Lowest level of a quantum-well structure with 100 meV barriers

In this cross-section the outer rectangles reach to infinity. The inner columns are 4, 8 and 4 nm wide, and the inner rows, from the top, 6 and 4 nm high.

  1   [2]   3    4    5
  6   [7]  [8]  [9]  10
 11  [12]  13  [14]  15
 16   17   18   19   20

Brackets mark the well material, with V = 0 and effective mass m = 0.06. Elsewhere V = 100 meV and m = 0.067. Bound the lowest level E of −∇·c∇ + V in the plane, where c = (38.1/m) meV·nm², and its binding energy below the continuum of the quantum wells. Then bound the probabilities of some well-occupied rectangles.

Bounds, including those on the binding energy and probabilities, are rounded outwards (lower ones down, upper ones up). Gaps, binding energies and the probabilities' ranges come from the printed bounds.

In meV and nm, c = 635.0 in the well and 568.7 outside. Motion along any one column or row costs at least that line's one-dimensional lowest level ε.

line | well widths | ε ≥
column 1, 6, 11, 16 | no well | 100
column 2, 7, 12, 17 | unbounded | 0
column 3, 8, 13, 18 | 6 nm | 45.4
column 4, 9, 14, 19 | 10 nm | 25.9
column 5, 10, 15, 20 | no well | 100
row 1, 2, 3, 4, 5 | 4 nm | 62.8
row 6, 7, 8, 9, 10 | 16 nm | 13.6
row 11, 12, 13, 14, 15 | 4 nm and 4 nm | 59.2
row 16, 17, 18, 19, 20 | no well | 100

The outermost lines put the continuum's edge between 62.8348 and 62.8349. With ε as the potential along the other axis, and the smaller c throughout, the adiabatic bound is E ≥ 42.8 by columns and 43.6 by rows. Hard walls around a 16×6 nm rectangle give E ≤ 635.0×73π²/2304 ≤ 198.6, too high to show binding.

Hersch's method gives each shared border its own number p, and adds p∫ψ² over that border to the energy on one side and −p∫ψ² on the other, which changes nothing in total. Each rectangle then separates into intervals with these Robin coefficients at their ends (c∂ψ/∂n + pψ = 0), and E is at least the lowest rectangle's level. The table gives each interval's two coefficients and its ground state, with rounded constants and coordinates measured within the rectangle, and adds up the exact levels, each rounded down.

rectangle | x ends: ground state | y ends: ground state | level ≥
1 | (open, −168): exp(0.295x) | (−34, open): exp(−0.0598y) | 100 − 49.7 − 2.1 = 48.2
2 | (168, 84): cos(0.291x − 0.74) | (−58, open): exp(−0.0913y) | 53.7 − 5.3 = 48.4
3 | (−84, 40): cosh(0.157(8−x) + 0.48) | (−146, open): exp(−0.257y) | 100 − 14.1 − 37.5 = 48.4
4 | (−40, 128): sin(0.137(4−x) + 0.55) | (−188, open): exp(−0.331y) | 100 + 10.7 − 62.2 = 48.5
5 | (−128, open): exp(−0.225x) | (−114, open): exp(−0.200y) | 100 − 28.9 − 22.9 = 48.2
6 | (open, −192): exp(0.338x) | (52, 34): cos(0.152y − 0.54) | 100 − 64.9 + 13.2 = 48.3
7 | (192, −18): cos(0.208x − 0.97) | (84, 58): cos(0.182y − 0.63) | 27.5 + 21.0 = 48.5
8 | (18, 56): cos(0.113x − 0.25) | (154, 146): cos(0.251y − 0.77) | 8.1 + 40.1 = 48.2
9 | (−56, 202): sin(0.150(4−x) + 0.44) | (78, 188): cos(0.232y − 0.49) | 14.2 + 34.2 = 48.4
10 | (−202, open): exp(−0.355x) | (34, 114): cos(0.188y − 0.31) | 100 − 71.8 + 20.0 = 48.2
11 | (open, −182): exp(0.320x) | (136, −52): sin(0.112y + 0.44) | 100 − 58.3 + 7.1 = 48.8
12 | (182, 42): cos(0.266x − 0.82) | (214, −84): sin(0.0720y + 0.21) | 45.0 + 3.2 = 48.2
13 | (−42, −30): cosh(0.132(8−x) − 0.42) | (160, −154): sinh(0.269y + 1.9) | 100 − 10.0 − 41.3 = 48.7
14 | (30, 192): cos(0.260x − 0.18) | (210, −78): sin(0.0942y + 0.28) | 42.9 + 5.6 = 48.5
15 | (−192, open): exp(−0.338x) | (132, −34): sin(0.154y + 0.58) | 100 − 64.9 + 13.4 = 48.5
16 | (open, −104): exp(0.183x) | (open, −136): exp(0.239y) | 100 − 19.1 − 32.6 = 48.3
17 | (104, 30): cos(0.227x − 0.68) | (open, −214): exp(0.376y) | 100 + 29.2 − 80.6 = 48.6
18 | (−30, −18): cosh(0.106(8−x) − 0.31) | (open, −160): exp(0.281y) | 100 − 6.5 − 45.1 = 48.4
19 | (18, 108): cos(0.216x − 0.15) | (open, −210): exp(0.369y) | 100 + 26.6 − 77.6 = 49.0
20 | (−108, open): exp(−0.190x) | (open, −132): exp(0.232y) | 100 − 20.6 − 30.7 = 48.7

Hence E ≥ 48.2, set by rectangles 1, 5, 8, 10 and 12. Subdividing tightens this. Each row below uses the optimal p on its grid for the lower bound, and Rayleigh–Ritz with piecewise biquadratic functions for the upper one. Those end in exponential tails.

parts per inner side | per open side | numbers p | lower | upper | gap/binding | time
1 | 1 | 31 | 48.43 | 50.65 | 16% | 8 ms
2 | 2 | 142 | 48.95 | 49.55 | 4.4% | 30 ms
4 | 4 | 604 | 49.131 | 49.214 | 0.61% | 60 ms
8 | 8 | 2488 | 49.173 | 49.190 | 0.12% | 0.3 s
16 | 17 | 10676 | 49.1848 | 49.1888 | 0.029% | 1.4 s

It binds by 13.6460 to 13.6501 meV (the table divides by the first), where the adiabatic bound allows 19.3 and the certificate 14.7.

Add a potential ±v where the ground state has probability P. As a trial state it gives E(±v) ≤ E ± vP, so with E ≤ 49.1888, Hersch's lower bounds on E(+v) and E(−v) confine P.

place | v | E(+v) ≥ | E(−v) ≥ | proved range of P | best trial state
8 | 2 | 49.9066 | 48.4224 | 35.8% to 38.4% | 37.1%
7 | 2 | 49.4641 | 48.8734 | 13.7% to 15.8% | 14.8%
2 | 2 | 49.3327 | 49.0036 | 7.1% to 9.3% | 8.2%
3 | 5 | 49.5651 | 48.7546 | 7.5% to 8.7% | 8.1%
the barrier | 2 | 49.6753 | 48.6633 | 24.3% to 26.3% | 25.3%